Can H₈⁷⁺ as a square prism hold together at any size?

Nuclei 1–4 (charge 1) are at height z = 0.5a, 0.7a from the z axis, at azimuths 0°, 90°, 180° and 270°; nuclei 5–8 (charge 1) are at height z = −0.5a, 0.7a from the z axis, at azimuths 0°, 90°, 180° and 270°. They are held fixed. An electron in ℝ³, at distances r₁, …, r₈ from them, has H = −½Δ − 1/r₁ − … − 1/r₈ in atomic units. Does its ground energy E(a), plus the nuclear repulsion, ever fall below hydrogen's −0.5? If the charges are multiplied by t, below which t* does some size fall under the scaled atom's −0.5t²?

Bounds are rounded outwards (lower ones down, upper ones up), with coefficients of −1/a² rounded up and sizes after "up to" rounded down. The gap comes from the printed bounds.

The point group D₄h makes all 8 sites equivalent. The repulsion is u/a with u = 8/0.990 + 4/1 + 4/1.4 + 8/1.41 + 4/1.72, which with exact distances is between 22.9 and 23.0. So H₈⁷⁺ can be bound only where B = a(−0.5 − E) exceeds u.

Large a. For any vector field F, ‖∇ψ + Fψ‖² ≥ 0 shows that E is above the least value of W = potential + ½div F − ½F². Take F radial, of size Z(1 − r²/(0.49a)²), within 0.49a of each nucleus Z, and zero elsewhere. There the other charges Z′, at distances xa, attract by at most Φ/a + Gr/a², with Φ = Σ Z′/x and G = Σ Z′/(x(x − 0.49)). So W ≥ −Z²/2 − Φ/a − Gr/a² + (Z²r²/2 − 2Zr)/(0.49a)². Minimizing over r leaves −Z²/2 − Φ/a − (2 + 0.2401G/Z)²/(0.4802a²). Outside, W is harmonic, and it jumps up on leaving a sphere, so it is no lower. With exact distances and Φ and G rounded up, E is above this:
site 1: Φ = 2/0.990 + 1/1 + 1/1.4 + 2/1.41 + 1/1.72 ≈ 5.74 and G = 2/(0.990×0.4999) + 1/(1×0.51) + 1/(1.4×0.91) + 2/(1.41×0.917) + 1/(1.72×1.23) ≈ 8.81, giving −0.5 − 5.74/a − 35.3/a².

Small a. E rises with a (Lieb–Simon) from the united atom's −32, so B ≤ u up to a = 22.9/31.5 ≥ 0.72. Birman–Schwinger floors carry that on. They keep one shell of Sturmians a site, and overstate the attraction by giving all later shells the next one's strength, 1/2:
E(0.72) ≥ −11.5 covers a ≤ 22.9/11, so up to 2.
E(2) ≥ −10.2 covers a ≤ 22.9/9.7, so up to 2.3.
From 2.3 on, the large-a formula gives B ≤ 21.1 ≤ 22.9. So no size of this H₈⁷⁺ is bound. It takes 2 steps with one shell (10 ms) and one step with 2 shells (9 ms).

Charges times t, at size a/t, have t² times the energy and t³ times the repulsion, so t* = sup B/u. (Below it the cluster beats one atom and bare nuclei, though it may still break up in other ways.) The floors below use 17 shells, or where starred Neumann bracketing with a sphere around each nucleus. Between rows E rises, and a²E lies above its chord, being a minimum of functions linear in a. That gives a ceiling on B throughout the stretch from the row before. The last column, from Gaussians, is uncertified.
a | E ≥ | B ≤ | B ≤, throughout | B ≈
0.5 | −11.72 | 5.61 | 5.86 | 5.61
1 | −7.064 | 6.57 | 6.57 | 6.56
1.5 | −5.088 | 6.89 | 6.89 | 6.88
2 | −3.989 | 6.98 | 6.98 | 6.98
2.5 | −3.288 | 6.97 | 6.99 | 6.97
3 | −2.802 | 6.91 | 6.97 | 6.90
4 | −2.173 | 6.70 | 6.91 | 6.68
5 | −1.788 | 6.44 | 6.70 | 6.42
6 | −1.537 | 6.23 | 6.44 | 6.17
8 | −1.258 | 6.07 | 6.24 | 5.87
10 | −1.124 | 6.24 | 6.25 | 5.78
12 | −1.052 | 6.63 | 6.63 | 5.75
15 | −0.9978 | 7.47 | 7.47 | 5.74
20 | −0.8728* | 7.46 | 7.65 | 5.74
Beyond 20, the large-a formula gives B ≤ 7.51. At a = 2 a Sturmian trial function has E ≤ −3.987, so B reaches 6.97. The ceiling 7.65 comes from 15 ≤ a ≤ 20, where B is really about 5.74, so most of the slack there is in the floors. So 6.97/23 ≤ t* ≤ 7.65/22.9, or t* is in [0.303, 0.335], a gap of 11% of the lower end.